A lower bound from overlapping impurity models for a C₉H₉ anion with one triangle in the Hubbard model

The neutral parent is C₉H₉, with the SMILES [CH2]C=CC1=CC1=CC=C. Its nine carbons, numbered in that order, have one π orbital each, and the nine bonds are 1–2–…–9 and 4–6. The Hamiltonian is H = −t Σ hᵢⱼ + U Σ nᵢ↑nᵢ↓, where hᵢⱼ = Σσ (c†ᵢσ cⱼσ + h.c.) hops along a bond. Here t = 1 and U = 1, so energies are in units of t.

We bound E₀, the lowest energy of this finite lattice model with 10 π electrons, by writing H as small impurity models plus free electrons.

Bounds are rounded outwards (lower ones down, upper ones up). Gaps and their percentages come from the printed numbers.

The Hückel levels are −2.377, −1.532, −1.274, −0.347, 0, 1 (twice), 1.651 and 1.879, so 10 free electrons close a shell below a gap of 1.000. The best determinant found gives −8.2185 and a Lanczos vector of spin 0 over 15,876 determinants gives E₀ ≤ −8.3717. The difference, 0.1532, serves as the correlation energy.

Let P be the spin-summed density matrix of free electrons at a temperature τ. For τ = 0.1, the best of seven tried for single atoms, the chemical potential is 0.47 and the occupations, each rounded from its full value, are over 1.99 (×4), 1.98, 0.01 (×2) and under 0.01 (×2). In P, atom i is tied to just one other orbital, its bath fᵢ ∝ Σ Pᵢⱼcⱼ over j ≠ i. Since n↑n↓ = 0.5(n − 1)² + 0.5(n − 1), we take from H, for each atom, the two-orbital piece 0.5(nᵢ − 1)² − vΣσ(c†ᵢσfᵢσ + h.c.) + a(nᵢ − 1) + b(Σσ f†ᵢσfᵢσ − 1), with fᵢ normalized. What remains has no interaction, and the lowest energies of all the parts add up to a lower bound, although the fᵢ overlap. A piece's lowest energy is taken over all electron numbers. Below, fᵢ is row i of 100P, rounded and without its smallest entries, for the first of the equivalent atoms; v, a and b are tuned; and the slack is the piece's mean in the symmetry-averaged trial state less its bound.

atoms | fᵢ ∝ | v | a | b | energy ≥ | slack
1, 9 | 81c₂ − 32c₃ − 25c₄ + 24c₅ + 11c₆ + 7c₉ − 5c₇ − 5c₈ | 0.3 | −0.42 | −0.13 | −0.4293 | 0.011
2, 8 | 81c₁ + 56c₃ − 14c₅ − 7c₆ + 6c₇ − 5c₉ + 3c₄ | 0.65 | −0.67 | −0.6 | −1.0751 | 0.007
3, 7 | 60c₄ + 56c₂ − 32c₁ − 27c₅ − 15c₆ + 6c₈ − 5c₉ | 0.43 | 0 | 0.43 | −0.7041 | 0.014
4, 6 | 60c₃ + 59c₅ + 41c₆ − 25c₁ − 15c₇ + 11c₉ − 7c₈ + 3c₂ | 0.65 | −0.56 | −0.65 | −1.0760 | 0.011
5 | 59c₄ + 59c₆ − 27c₃ − 27c₇ + 24c₁ + 24c₉ − 14c₂ − 14c₈ | 0.41 | −0.4 | −0.34 | −0.6085 | 0.013

The 9 pieces add up to at least −7.1775. H's one-body matrix less theirs has eigenvalues e = −0.390, −0.014, 0.636, 0.911, 0.914 (twice), 0.915, 0.918 and 1.136, and the remainder is Σ e(n − 1) over those orbitals, plus (U/2)(10 − 9) = 0.5. With 10 electrons Σ e(n − 1) is at least −1.827, so E₀ ≥ 0.5 − 1.827 − 7.1775 = −8.5045. The 9 pieces' slacks add up to 0.099, which is 75% of the 0.1328 between this and the upper bound. The pieces take so much hopping that the gap at the Fermi level shrinks from 1.000 to almost nothing in the remainder.

With P unrounded, τ sets how far the baths reach. A piece can also be a bond with its baths (orthogonalized to it and each other), any one-body terms and tuned shares of U. Each bound is found and verified in about 0.1 s for atoms and 0.5 s for bonds, and gaps are shares of the correlation energy.

τ | neighbours' share of Σ Pᵢⱼ², i ≠ j | E₀ ≥ from 9 atoms | gap | E₀ ≥ from 9 bonds | gap
0.1 | 83% | −8.4938 | 80% | −8.4159 | 29%
0.2 | 86% | −8.5303 | 104% | −8.4328 | 40%
0.3 | 91% | −8.5802 | 136% | −8.4464 | 49%
0.5 | 96% | −8.6498 | 182% | −8.4591 | 57%
0.7 | 98% | −8.6981 | 213% | −8.4697 | 64%
1 | 99% | −8.7377 | 239% | −8.4822 | 72%
2 | 99.8% | −8.7742 | 263% | −8.5002 | 84%

At τ = 0.1, the 9 connected triples with their baths (up to six orbitals, 21 s) give E₀ ≥ −8.3841, a gap of 8.1%. Without baths, the bounds and gaps are −10.0093 (1069%) for atoms, −9.3237 (621%) for bonds, −8.6319 (170%) for triples and −8.4943 (80%) for connected sets of four. At best, −8.3841 ≤ E₀ ≤ −8.3717. At other U, the best of those temperatures give:

U | best determinant | E₀ ≤ | τ | E₀ ≥ from atoms | gap | τ | E₀ ≥ from bonds | gap
0.5 | −9.6352 | −9.6730 | 0.1 | −9.7038 | 81% | 0.1 | −9.6845 | 30%
2 | −5.402 | −6.021 | 0.1 | −6.475 | 73% | 0.1 | −6.195 | 28%
4 | −1.008 | −2.200 | 1 | −3.418 | 102% | 1 | −2.658 | 38%
8 | 4.470 | 3.461 | 2 | 1.532 | 191% | 2 | 2.702 | 75%